Tsirelson's bound for a Bell operator with 6 + 4 observables

Hermitian operators Aᵢ on one system and Bⱼ on another all square to 1. Let E₀ be the least mean of H over all such operators and all states. Does the bound for numbers ±1 still hold?
  (a) H = A₁(B₁ + 2B₂ + 2B₃ + B₄) + A₂(2B₁ + B₃) + A₃(2B₁ − 2B₃ + 2B₄) + A₄(2B₁ − B₃ − B₄) + A₅(B₁ + B₄) + A₆(B₂ + B₃)
  (b) H = A₁(3B₁ + B₂ + B₃ + 2B₄) + A₂(3B₁ + 3B₃) + A₃(B₁ − 2B₃ + 2B₄) + A₄(3B₁ − 3B₃ + 3B₄) + A₅(B₁ + 2B₄) + A₆(B₂ + B₃)
  (c) H = A₁(B₁ + B₂ + B₃ + B₄) + A₂(B₁ − B₃) + A₃(B₁ − B₃ − B₄) + A₄(B₁ − B₃ − B₄) + A₅(B₁ + B₄) + A₆(B₂ − B₃)

Bounds are rounded outwards (lower ones down, upper ones up). Percentages come from the rounded numbers as printed.

(a) Write H = Σ AᵢCᵢ. With numbers ±1, the best A's give −Σ|Cᵢ|, and B₁ = 1 loses nothing. The signs of the B's give Σ|Cᵢ| = 15 for ++++, 13 for +++−, 13 for ++−+, 7 for ++−−, 9 for +−++, 7 for +−+−, 15 for +−−+, 13 for +−−−. So classically H ≥ −15.

For operators, with braces for anticommutators,
  C₁² = 10 + 2{B₁, B₂} + 2{B₁, B₃} + {B₁, B₄} + 4{B₂, B₃} + 2{B₂, B₄} + 2{B₃, B₄}
  C₂² = 5 + 2{B₁, B₃}
  C₃² = 12 − 4{B₁, B₃} + 4{B₁, B₄} − 4{B₃, B₄}
  C₄² = 6 − 2{B₁, B₃} − 2{B₁, B₄} + {B₃, B₄}
  C₅² = 2 + {B₁, B₄}
  C₆² = 2 + {B₂, B₃}
Weights are chosen roughly in proportion to 1/√⟨Cᵢ²⟩ at a numerical minimum of ⟨H⟩. The anticommutators cancel or fit into squares: W = 2C₁² + 4C₂² + 2C₃² + 5C₄² + 5C₅² + 5C₆² = 114 + 4{B₁, B₂} − 6{B₁, B₃} + 5{B₁, B₄} + 13{B₂, B₃} + 4{B₂, B₄} + {B₃, B₄} = 158 − [(1/6)(6B₁ − 4B₂ + 6B₃ − 5B₄)² + (1/6)(−9B₂ + 6B₃ + 4B₄)² + (1/30)(5B₂ − 8B₄)² + (1/30)B₄²] ≤ 158. As ⟨AᵢCᵢ⟩² ≤ ⟨Cᵢ²⟩, Cauchy–Schwarz gives ⟨H⟩² ≤ (1/2 + 1/4 + 1/2 + 1/5 + 1/5 + 1/5)·158 = 2923/10, and E₀ ≥ −17.0968.

In a singlet, spin components along unit vectors a and b have the mean product −a·b, so an Aᵢ along Cᵢ gives minus its length. With Pauli matrices Z and X, take B₁ = Z, B₂ = (5/13)Z + (12/13)X, B₃ = X, B₄ = (12/13)Z + (5/13)X. Then
  C₁ = (35/13)Z + (55/13)X, of length 5√170/13
  C₂ = 2Z + X, of length √5
  C₃ = (50/13)Z − (16/13)X, of length 2√689/13
  C₄ = (14/13)Z − (18/13)X, of length 2√130/13
  C₅ = (25/13)Z + (5/13)X, of length 5√26/13
  C₆ = (5/13)Z + (25/13)X, of length 5√26/13
and ⟨H⟩ ≤ −16.9655, which breaks the classical bound.

Hence −17.0968 ≤ E₀ ≤ −16.9655, a gap of 6.7% of the trial state's violation of the classical bound (16.9655 − 15 = 1.9655).

(b) The signs of the B's give Σ|Cᵢ| = 22 for ++++, 18 for +++−, 22 for ++−+, 6 for ++−−, 18 for +−++, 14 for +−+−, 22 for +−−+, 8 for +−−−. So classically H ≥ −22.

For operators,
  C₁² = 15 + 3{B₁, B₂} + 3{B₁, B₃} + 6{B₁, B₄} + {B₂, B₃} + 2{B₂, B₄} + 2{B₃, B₄}
  C₂² = 18 + 9{B₁, B₃}
  C₃² = 9 − 2{B₁, B₃} + 2{B₁, B₄} − 4{B₃, B₄}
  C₄² = 27 − 9{B₁, B₃} + 9{B₁, B₄} − 9{B₃, B₄}
  C₅² = 5 + 2{B₁, B₄}
  C₆² = 2 + {B₂, B₃}
Then W = C₁² + 2C₂² + 2C₃² + C₄² + 3C₅² + 4C₆² = 119 + 3{B₁, B₂} + 8{B₁, B₃} + 25{B₁, B₄} + 5{B₂, B₃} + 2{B₂, B₄} − 15{B₃, B₄} = 191 − [(1/6)(−3B₁ + 6B₂ − 5B₃ − 2B₄)² + (1/210)(−63B₁ + 35B₃ + 80B₄)² + (1/65)(13B₁ − 10B₄)² + (29/91)B₄²] ≤ 191. So ⟨H⟩² ≤ (1 + 1/2 + 1/2 + 1 + 1/3 + 1/4)·191 = 8213/12, and E₀ ≥ −26.1614.

Take B₁ = Z, B₂ = (4/5)Z + (3/5)X, B₃ = X, B₄ = (12/13)Z − (5/13)X. Then
  C₁ = (367/65)Z + (54/65)X, of length √137605/65
  C₂ = 3Z + 3X, of length 3√2
  C₃ = (37/13)Z − (36/13)X, of length √2665/13
  C₄ = (75/13)Z − (54/13)X, of length 3√949/13
  C₅ = (37/13)Z − (10/13)X, of length √1469/13
  C₆ = (4/5)Z + (8/5)X, of length 4√5/5
and ⟨H⟩ ≤ −25.7668, which breaks the classical bound.

Hence −26.1614 ≤ E₀ ≤ −25.7668, a gap of 10% of the trial state's violation of the classical bound (25.7668 − 22 = 3.7668).

(c) The signs of the B's give Σ|Cᵢ| = 8 for ++++, 4 for +++−, 10 for ++−+, 10 for ++−−, 8 for +−++, 4 for +−+−, 6 for +−−+, 10 for +−−−. So classically H ≥ −10.

For operators,
  C₁² = 4 + {B₁, B₂} + {B₁, B₃} + {B₁, B₄} + {B₂, B₃} + {B₂, B₄} + {B₃, B₄}
  C₂² = 2 − {B₁, B₃}
  C₃² = 3 − {B₁, B₃} − {B₁, B₄} + {B₃, B₄}
  C₄² = 3 − {B₁, B₃} − {B₁, B₄} + {B₃, B₄}
  C₅² = 2 + {B₁, B₄}
  C₆² = 2 − {B₂, B₃}
Then W = 3C₁² + 4C₂² + 3C₃² + 3C₄² + 6C₅² + 5C₆² = 60 + 3{B₁, B₂} − 7{B₁, B₃} + 3{B₁, B₄} − 2{B₂, B₃} + 3{B₂, B₄} + 9{B₃, B₄} = 93 − [(1/5)(−3B₁ + 5B₂ + 2B₃ − 3B₄)² + (1/130)(26B₁ + 41B₃ − 24B₄)² + (1/182)(7B₃ − 6B₄)² + (4/7)B₄²] ≤ 93. So ⟨H⟩² ≤ (1/3 + 1/4 + 1/3 + 1/3 + 1/6 + 1/5)·93 = 3007/20, and E₀ ≥ −12.2618.

Take B₁ = Z, B₂ = (4/5)Z + (3/5)X, B₃ = −(4/5)Z + (3/5)X, B₄ = X. Then
  C₁ = Z + (11/5)X, of length √146/5
  C₂ = (9/5)Z − (3/5)X, of length 3√10/5
  C₃ = (9/5)Z − (8/5)X, of length √145/5
  C₄ = (9/5)Z − (8/5)X, of length √145/5
  C₅ = Z + X, of length √2
  C₆ = (8/5)Z, of length 8/5
and ⟨H⟩ ≤ −12.1448, which breaks the classical bound.

Hence −12.2618 ≤ E₀ ≤ −12.1448, a gap of 5.5% of the trial state's violation of the classical bound (12.1448 − 10 = 2.1448).